Free energy of the Ising model with three-spin terms on the kagome lattice

The infinite kagome lattice has sites A, B and C in each cell (x,y). The bonds are A–B, A–B(−1,0), A–C, A–C(0,−1), B–C, B–C(1,−1) and their translates, where a bare letter means cell 0. Each site has a spin + or −, and δᵢⱼ is 1 for equal spins and 0 otherwise. Likewise uᵢ = 1 marks a + spin, and tᵢⱼₖ = 1 three spins whose product is +. The Boltzmann weight has a factor (5/2)^δᵢⱼ for each bond and (4/3)^(tᵢⱼₖ) for each triangle of bonds. Z sums these weights on a box of N sites with free boundaries. Bound p = lim (ln Z)/N, which is −βf per site.

Bounds are rounded outwards (lower ones down, upper ones up). Gaps and percentages come from the printed numbers.

Give the states +, − independent probabilities (54/55, 1/55) on every site. By Gibbs–Bogoliubov, p is at least any state's entropy plus its mean log weight, here 0.0909 + 1.9286 ln(5/2) + 0.6316 ln(4/3), so p ≥ 2.0397.

Order the sites by y, then x, then letter, and write the weight as a product of one factor W per site, which depends on that site and on a few earlier ones, its shield. Summing over the last site turns its W into a number R(shield), and so on backwards, so each site multiplies Z by between min R and max R. Moving a positive factor from some sites in one W to their translates in another leaves p unchanged, and can make R more even. Each site is numbered 0, and its shield 1, 2, … is the first k of its list.
A: B(−1,0), C(0,−1), C(1,−1), C(−1,0), C(2,−1), C(−2,0), C(3,−1), C(−3,0), C(4,−1), C(−4,0)
B: A, C(1,−1), C(2,−1), C(−1,0), C(3,−1), C(−2,0), C(4,−1), C(−3,0), C(5,−1), C(−4,0)
C: B, A, C(−1,0), C(2,−1), C(−2,0), C(1,−1), C(3,−1), C(−3,0), C(4,−1), C(−4,0)

With nothing moved, only the sites that interact with site 0 matter.
A: W = (5/2)^(δ₀₁ + δ₀₂) · (4/3)^(t₀₁₂), so R(++) = 25/3 + 1 = 28/3, R(+−) = R(−+) = 5/2 + 10/3 = 35/6, R(−−) = 4/3 + 25/4 = 91/12.
B: W = (5/2)^(δ₀₁ + δ₀₂), so R(++) = R(−−) = 25/4 + 1 = 29/4, R(+−) = R(−+) = 2×5/2 = 5.
C: W = (5/2)^(δ₀₁ + δ₀₂) · (4/3)^(t₀₁₂), so R(++) = 25/3 + 1 = 28/3, R(+−) = R(−+) = 5/2 + 10/3 = 35/6, R(−−) = 4/3 + 25/4 = 91/12.
Hence 35/6 × 5 × 35/6 ≤ e^(3p) ≤ 28/3 × 29/4 × 28/3, and 1.712 ≤ p ≤ 2.150.

At k = 2, move factors from 1,2 of A to 0,2 of B; 1,2 of C to 0,1 of B; 1 of A to 0 of B; 2 of A to 0 of C; 2 of C to 0 of A and 1 of C to 0 of B.
A: W = (5/2)^(δ₀₁ + δ₀₂) · (4/3)^(t₀₁₂) · (9/13)^δ₁₂ · (6/7)^(−u₀ + u₁ + u₂), so R(++) = 450/91 + 324/637 = 3474/637, R(+−) = R(−+) = 5/2 + 20/7 = 75/14, R(−−) = 14/13 + 225/52 = 281/52.
B: W = (5/2)^(δ₀₁ + δ₀₂) · (13/9)^(δ₀₁ + δ₀₂) · (7/6)^(2u₀), so R(++) = 17.75 + 1 = 18.75, R(+−) = R(−+) = 4.915 + 3.611 = 8.526, R(−−) = 1.36 + 13.04 = 14.40.
C: W = (5/2)^(δ₀₁ + δ₀₂) · (4/3)^(t₀₁₂) · (9/13)^δ₁₂ · (7/6)^(u₀ − u₁ − u₂), so R(++) = 450/91 + 324/637 = 3474/637, R(+−) = R(−+) = 5/2 + 20/7 = 75/14, R(−−) = 14/13 + 225/52 = 281/52.
Hence, rounding outwards, 75/14 × 8.526 × 75/14 ≤ e^(3p) ≤ 3474/637 × 18.75 × 3474/637, and 1.833 ≤ p ≤ 2.108.

Next, arbitrary moved factors are optimized for each side separately, the lower one by a local search. The upper bound is then the Markov entropy decomposition, which replaces the entropy per site by that of a site given its shield. Gaps are relative to Δ = p − 1.7053, the gain over uniformly random states, which is 0.342 at the midpoint of the best bounds.
k | shield states | p ≥ | p ≤ | gap/Δ | time
2 | 12 | 2.046 | 2.083 | 11% | 0.1 s
3 | 24 | 2.0468 | 2.0532 | 1.9% | 0.1 s
4 | 48 | 2.0470 | 2.0498 | 0.82% | 0.2 s
5 | 96 | 2.04706 | 2.04805 | 0.29% | 0.3 s
6 | 192 | 2.04713 | 2.04744 | 0.091% | 0.3 s
7 | 384 | 2.047143 | 2.047192 | 0.014% | 0.7 s
8 | 768 | 2.047145 | 2.047178 | 0.0096% | 2 s
9 | 1,536 | 2.0471464 | 2.0471512 | 0.0014% | 12 s
10 | 3,072 | 2.0471466 | 2.0471504 | 0.0011% | 58 s

Adding C(4,−1) for A, C(5,−1) for B and C(4,−1) for C at k = 9 divides the gap by 6.9, while adding C(−4,0) for A, C(−4,0) for B and C(−4,0) for C at k = 10 removes 21% of it. At k = 7, the upper bound is 2.150 with nothing moved, 2.1035 with one-site factors, 2.047564 with pairs, 2.047223 with triples, 2.047194 with four-site factors and 2.047192 with all.

The local distribution that attains the k = 10 upper bound has, uncertified, ⟨δᵢⱼ⟩ = 0.942 and ⟨tᵢⱼₖ⟩ = 0.925, against 0.964 and 0.947 in the product state. With the weight (4/3)^(tᵢⱼₖ) changed to w^(tᵢⱼₖ), w = 800/603 gives p ≤ 2.0440754 and w = 67/50 gives p ≤ 2.0502284. As p is convex in ln w, with slope (2/3)⟨tᵢⱼₖ⟩, chords to p ≥ 2.0471466 prove 0.9236 ≤ ⟨tᵢⱼₖ⟩ ≤ 0.9269, averaged over triangles.